Lower bounds from spin-reflection positivity for an 11-site piece of the square lattice in the Hubbard model

The sites, with one orbital each, lie on a square grid:

     1   2
 3   4   5   6   7
         8   9  10
        11

The 13 nearest-neighbour bonds are 1–2, 3–4–5–6–7, 8–9–10, 1–4, 2–5, 5–8, 6–9, 7–10 and 8–11. The Hamiltonian is H = −t Σ hᵢⱼ + U Σ nᵢ↑nᵢ↓, where hᵢⱼ = Σσ (c†ᵢσ cⱼσ + h.c.) hops along a bond. Here t = 1 and U = 2, so energies are in units of t.

E(M) is the lowest energy of this finite lattice model with 11 electrons and Sᶻ = M, that is, with total spin at least M. We certify these energies and the spin gap.

Bounds are rounded outwards (lower ones down, upper ones up), unless marked ≈. Differences and percentages come from the printed numbers, and errors marked < are rounded up.

Sites 1, 3, 5, 7, 9 and 11 form one sublattice, against five in the other, and we start from half the difference, M = 1/2. Exchange particles and holes for the down spins, with a sign on one sublattice. A state becomes a 462×462 matrix W, indexed by the occupations a of six up electrons and b of six down holes. H acts as L(W) = TW + WT + D∘W, where T is the spinless hopping, ∘ multiplies entries, and D(a, b) = 12 − 2a·b. The cross term is minus a Gram matrix.

Replacing a Hermitian W by |W| can't raise that term and changes no other, so some lowest state has W₀ ⪰ 0 (Lieb). If W ≻ 0 and L(W) ⪰ eW, then E(1/2) tr(W₀W) = tr(W₀L(W)) ≥ e tr(W₀W). This matrix form of Barta's bound needs only 462×462 factorizations for 213,444 amplitudes. The one-electron levels are ±2.7029, ±1.9146, ±1.1822, ±0.6746, ±0.4197 and 0. W = 1 has L(W) = 2T, so the lowest six give e ≈ 2×(−6.8940) = −13.7880. The best determinant found gives −8.67576 and a converged Lanczos vector −9.35135. Errors below are measured from the latter, as shares of the correlation energy between the two, 0.67559.

The matrix exp(−βT) is a projected spin-density-wave state, and multiplying its entries by exp(−gD), a Gutzwiller factor, keeps it positive. With tr W² = 1 and δ = 10⁻⁷ added to the diagonal, the largest e and the Rayleigh quotient bracket E(1/2) (a dash is below −100):

β | g = 0 | g = 0.05 | g = 0.1 | g = 0.2 | g = 0.3
0.3 | [−11.1, −6.2] | [−11.3, −5.8] | [−11.5, −5.5] | [−11.8, −4.7] | [−12.1, −4.0]
0.5 | [−10.34, −7.8] | [−10.5, −7.6] | [−10.6, −7.3] | [−11.0, −6.6] | [−11.3, −5.8]
0.7 | [−31, −8.49] | [−11.2, −8.43] | [−10.09, −8.2] | [−10.5, −7.7] | [−10.9, −7.0]
1.5 | [–, −8.71] | [−41, −8.95] | [−17.0, −9.08] | [−10.05, −9.04] | [−10.15, −8.65]
3 | [–, −8.54] | [−59, −8.86] | [−29, −9.08] | [−20, −9.22] | [−16.3, −8.99]
10 | [–, −8.45] | [–, −8.78] | [−98, −9.01] | [−64, −9.18] | [−53, −9.00]

The best lower bound here, at β = 1.5 and g = 0.2, errs by 103%, and the best upper bound, at β = 3 and g = 0.2, by 19%. The latter state's own lower bound is worse than that of W = 1. Lanczos vectors grown from W = 1 needn't be positive, so δ is tuned for their lower bounds.

steps | least eigenvalue of W | δ | E(1/2) ≥ | error | E(1/2) ≤ | error
4 | −0.03 | 0.1 | −11.27 | 284% | −7.774 | 233%
8 | −0.009 | 0.1 | −10.06 | 105% | −9.079 | 40%
12 | −0.02 | 0.1 | −11.54 | 324% | −9.296 | 8.2%
16 | −0.008 | 0.1 | −12.10 | 407% | −9.3431 | 1.2%
24 | −2×10⁻⁴ | 0.003 | −11.37 | 299% | −9.35127 | 0.012%
32 | −2×10⁻⁷ | 10⁻⁴ | −9.439 | 13% | −9.35135 | <0.002%

After 97 Lanczos steps, W's eigenvalues begin 0.883, 0.251, 0.199, 0.181 and 0.134. With δ = 10⁻⁹ it proves −9.35136 ≤ E(1/2) ≤ −9.35135, in 0.8 s. Other sectors go the same way.

M | size of W | free electrons | E(M) ≥ | E(M) ≤ | E(M) − E(M − 1)
1/2 | 462 | −13.7880 | −9.3514 | −9.3513 | –
3/2 | 330 | −12.9486 | −8.8051 | −8.8050 | [0.5462, 0.5464]
5/2 | 165 | −11.5994 | −7.9672 | −7.9670 | [0.8378, 0.8381]
7/2 | 55 | −9.2350 | −6.4276 | −6.4275 | [1.5394, 1.5397]
9/2 | 11 | −5.4058 | −3.8203 | −3.8202 | [2.6072, 2.6074]
11/2 | 1 | 0.0000 | 0.0000 | 0.0000 | [3.8202, 3.8203]

So the ground state is a doublet, and the lowest state of higher spin is 0.5462 to 0.5464 above it, against 0.8394 for free electrons.